A strict-correlation bound on the ground state of three electrons hopping on 5 sites of a triangular lattice

A finite lattice model has three spin-polarized electrons, at most one per site. Along two unit vectors at 60°, the sites are A (0,0), B (1,0), C (2,0), D (1,1), E (0,2):

  A B C
     D
    E

The gate-screened pair energy 120(1/r − 1/√(r² + 16)) is rounded to w = 91, 42, 33 at squared distances r² = 1, 3, 4. An attraction −w to B (−130 on the site itself) gives the rounded site energies v = A −91, B −130, C −91, D −91, E −42. With n_i counting the particles on site i, the Hamiltonian is Ĥ = T + Σ v_i n_i + W, where W is the total repulsion and T hops with amplitude −t = −15 along the bonds AB, BC, BD, CD, DE. E₀ is its lowest eigenvalue.

Bounds are rounded outwards (lower ones down, upper ones up). Gaps come from the printed numbers.

The pair energies are
   B  C  D  E
A 91 33 42 33
B    91 91 42
C       91 33
D          91

Upper bounds. Without hopping, the best configuration (list of occupied sites) is ACE, with repulsion 33 + 33 + 33 = 99 and site energy −224, so E₀ ≤ −125. A trial vector from diagonalizing 10 states gives E₀ ≤ −148.30, with ⟨n⟩ = A 0.91, B 0.22, C 0.83, D 0.23, E 0.81. Gaps are relative to the 23.30 that hopping gains.

Lower bounds. For any potential u, Ĥ = (T + Σ (v_i + u_i) n_i) + (W − Σ u_i n_i). The first part describes free fermions, and is at least the sum of its lowest filled levels, which are rounded down here. The second is classical, and is at least its minimum over the 10 configurations.
1. Take u = 0. The filled levels sum to −145.76 − 99.96 − 83.45 = −329.17. The classical minimum is 99, at ACE. So E₀ ≥ −230.17 (gap 351%).
2. Take u = −v, which leaves bare hopping. The filled levels sum to −34.55 − 9.28 + 0.00 = −43.83. The classical minimum is 99 − 224 = −125, at ACE. So E₀ ≥ −168.83 (gap 88%).
3. Take the mean field of the trial occupations, Σ_{j≠i} w_ij ⟨n_j⟩, rounded and shifted: u = (0, 129, 14, 123, 4). The filled levels sum to −94.10 − 81.89 − 40.90 = −216.89. The classical minimum is 224 − 256 = −32, at BDE. So E₀ ≥ −248.89 (gap 432%).
4. Maximize over u, which is Kohn–Sham theory with the strictly correlated functional, and round: u = (12, 79, 21, 67, 0). The filled levels sum to −91.59 − 77.32 − 48.64 = −217.55. The classical minimum is 224 − 158 = 66, at ABD (tied with ACD, ACE and BCE). So E₀ ≥ −151.55 (gap 14%).

Before u is rounded, mixtures of the free ground states and of the classical minima share one density, A 0.91, B 0.29, C 0.81, D 0.26, E 0.74 (uncertified; rounding makes them total 3.01). The determinant of the filled levels is itself a trial state, with energy at most −146.2. The gap of 3.25 has two sources: the trial vector lies 0.94 above step 4's sum of levels and 2.31 above its classical minimum. Eight of the vector's likeliest configurations are
configuration | repulsion W | Σu | W − Σu above its minimum | probability
ACE | 33 + 33 + 33 = 99 | 33 | 0 | 0.583
ACD | 33 + 42 + 91 = 166 | 100 | 0 | 0.155
ABE | 91 + 33 + 42 = 166 | 91 | 9 | 0.107
BCE | 91 + 42 + 33 = 166 | 100 | 0 | 0.075
ADE | 42 + 33 + 91 = 166 | 79 | 21 | 0.037
ABD | 91 + 42 + 91 = 224 | 158 | 0 | 0.026
BCD | 91 + 91 + 91 = 273 | 167 | 40 | 0.0084
ABC | 91 + 33 + 91 = 215 | 112 | 37 | 0.0046

Changing the hopping, with u optimized anew and each gap relative to that hopping's gain:
t | E₀ ≥, with u = 0 | E₀ ≥, best u | E₀ ≤ | gap
2 | −215.1 | −125.717 | −125.570 | 26%
5 | −218.3 | −129.37 | −128.44 | 27%
15 | −230.2 | −151.55 | −148.30 | 14%
20 | −237.6 | −164.27 | −160.73 | 9.9%
50 | −309.9 | −247.31 | −243.13 | 3.5%
200 | −741.0 | −682.65 | −677.66 | 0.90%